Intermediate Hamiltonians for a sum of two powers in two dimensions

In the continuum in two dimensions, H = −∇² + V(r) (ħ = 1, mass ½), with V(r) = r^(5/2) + 4r. Bound the lowest level E with |m| = 1 and with |m| = 2, by splitting off a solvable harmonic Hamiltonian H₀ and projecting the rest on N functions. Errors, in brackets, are relative to the kinetic energy.

Bounds are rounded outwards (lower ones down, upper ones up). Errors come from the printed numbers.

Write H = H₀ + W with W > 0. By Cauchy–Schwarz, W ≥ Σ|i⟩(B⁻¹)ᵢⱼ⟨j| for any N functions, where Bᵢⱼ = ⟨i|1/W|j⟩. Bazley takes H₀'s lowest eigenstates, so the levels are bounded below by those of an N×N matrix, but capped at the first level of H₀ that is left out. Ritz's upper bound uses ⟨i|W|j⟩ in place of B⁻¹. Integrals and eigenvalues are enclosed in interval arithmetic, and errors are measured from the middle of a validated node count's interval. The tables give that matrix's lowest eigenvalue, the cap, and the resulting bounds.

For |m| = 1, 8.782466 < E < 8.782467, with a kinetic energy near 3.55, and the next level is between 15.568196 and 15.568197, with a kinetic energy near 6.77. The base potential 2.25r² leaves W = 4r − 2.25r² + r^(5/2). H₀'s levels begin 6, 12 and 18, and its first two reduced radial functions are r^(3/2) e^(−3r²/4) and (1 − 3r²/4)r^(3/2) e^(−3r²/4). In the first, ⟨1/W⟩ ≈ 0.382420, whose inverse 2.61493 replaces ⟨W⟩ ≈ 2.87728. For N = 2, with normalized functions, B ≈ [[0.3824195, 0.1033161], [0.1033161, 0.3378985]] and B⁻¹ ≈ [[2.85039, −0.871537], [−0.871537, 3.22595]].
N | matrix's lowest | cap | lower | Ritz | lower, next level
1 | 8.615 | 12 | 8.61 (4.9%) | 8.878 (2.7%) | 12.00 (53%)
2 | 8.7334 | 18 | 8.733 (1.4%) | 8.7909 (0.24%) | 15.34 (3.4%)
3 | 8.7635 | 24 | 8.763 (0.55%) | 8.7843 (0.052%) | 15.492 (1.1%)
4 | 8.77347 | 30 | 8.7734 (0.26%) | 8.78305 (0.016%) | 15.537 (0.46%)
6 | 8.77950 | 42 | 8.7795 (0.084%) | 8.78258 (0.0032%) | 15.5595 (0.13%)

Lowering the base to 2.25r² − 9 makes W more nearly constant, but lowers the caps. In its lowest state, ⟨1/W⟩ ≈ 0.0845797, whose inverse 11.8232 replaces ⟨W⟩ ≈ 11.8773. For N = 2, with normalized functions, B ≈ [[0.084579726, 0.0053203845], [0.0053203845, 0.079931543]] and B⁻¹ ≈ [[11.872876, −0.79027956], [−0.79027956, 12.563308]].
N | matrix's lowest | cap | lower | Ritz | lower, next level
1 | 8.8232 | 3 | 3.00 (163%) | 8.878 (2.7%) | 3.0 (186%)
2 | 8.78079 | 9 | 8.7807 (0.050%) | 8.7909 (0.24%) | 9.00 (97%)
3 | 8.78092 | 15 | 8.7809 (0.044%) | 8.7843 (0.052%) | 15.00 (8.4%)
4 | 8.781587 | 21 | 8.78158 (0.025%) | 8.78305 (0.016%) | 15.5657 (0.037%)
6 | 8.782157 | 33 | 8.78215 (0.0089%) | 8.78258 (0.0032%) | 15.56729 (0.013%)
The cap sets the lower bound on E at N = 1.
The lowered base gives the better lower bound on E at N = 2, 3, 4 and 6.

For |m| = 2, 12.3296239 < E < 12.3296240, with a kinetic energy near 5.16, and the next level is between 19.005440 and 19.005441, with a kinetic energy near 8.43. With the base 2.25r², H₀'s levels begin 9, 15 and 21, and its first two reduced radial functions are r^(5/2) e^(−3r²/4) and (1 − r²/2)r^(5/2) e^(−3r²/4). In the first, ⟨1/W⟩ ≈ 0.309364, whose inverse 3.23244 replaces ⟨W⟩ ≈ 3.42248. For N = 2, with normalized functions, B ≈ [[0.3093640, 0.06788285], [0.06788285, 0.2816623]] and B⁻¹ ≈ [[3.41293, −0.822542], [−0.822542, 3.74859]].
N | matrix's lowest | cap | lower | Ritz | lower, next level
1 | 12.2324 | 15 | 12.232 (1.9%) | 12.423 (1.8%) | 15.00 (48%)
2 | 12.3079 | 21 | 12.307 (0.44%) | 12.3352 (0.11%) | 18.85 (1.8%)
3 | 12.32273 | 27 | 12.3227 (0.13%) | 12.33061 (0.019%) | 18.962 (0.52%)
4 | 12.32680 | 33 | 12.3268 (0.055%) | 12.32990 (0.0053%) | 18.991 (0.17%)
6 | 12.3289296 | 45 | 12.32892 (0.014%) | 12.329663 (0.00076%) | 19.0023 (0.037%)

Lowering the base to 2.25r² − 9 makes W more nearly constant, but lowers the caps. In its lowest state, ⟨1/W⟩ ≈ 0.0808176, whose inverse 12.3735 replaces ⟨W⟩ ≈ 12.4225. For N = 2, with normalized functions, B ≈ [[0.080817646, 0.0048556674], [0.0048556674, 0.077125456]] and B⁻¹ ≈ [[12.420518, −0.78197142], [−0.78197142, 13.015119]].
N | matrix's lowest | cap | lower | Ritz | lower, next level
1 | 12.3735 | 6 | 6.00 (123%) | 12.423 (1.8%) | 6.0 (154%)
2 | 12.329062 | 12 | 12.00 (6.4%) | 12.3352 (0.11%) | 12.00 (83%)
3 | 12.328937 | 18 | 12.32893 (0.013%) | 12.33061 (0.019%) | 18.00 (12%)
4 | 12.329269 | 24 | 12.32926 (0.0071%) | 12.32990 (0.0053%) | 19.0040 (0.017%)
6 | 12.3295259 | 36 | 12.329525 (0.0019%) | 12.329663 (0.00076%) | 19.00501 (0.0051%)
The cap sets the lower bound on E at N = 1 and 2.
The lowered base gives the better lower bound on E at N = 3, 4 and 6.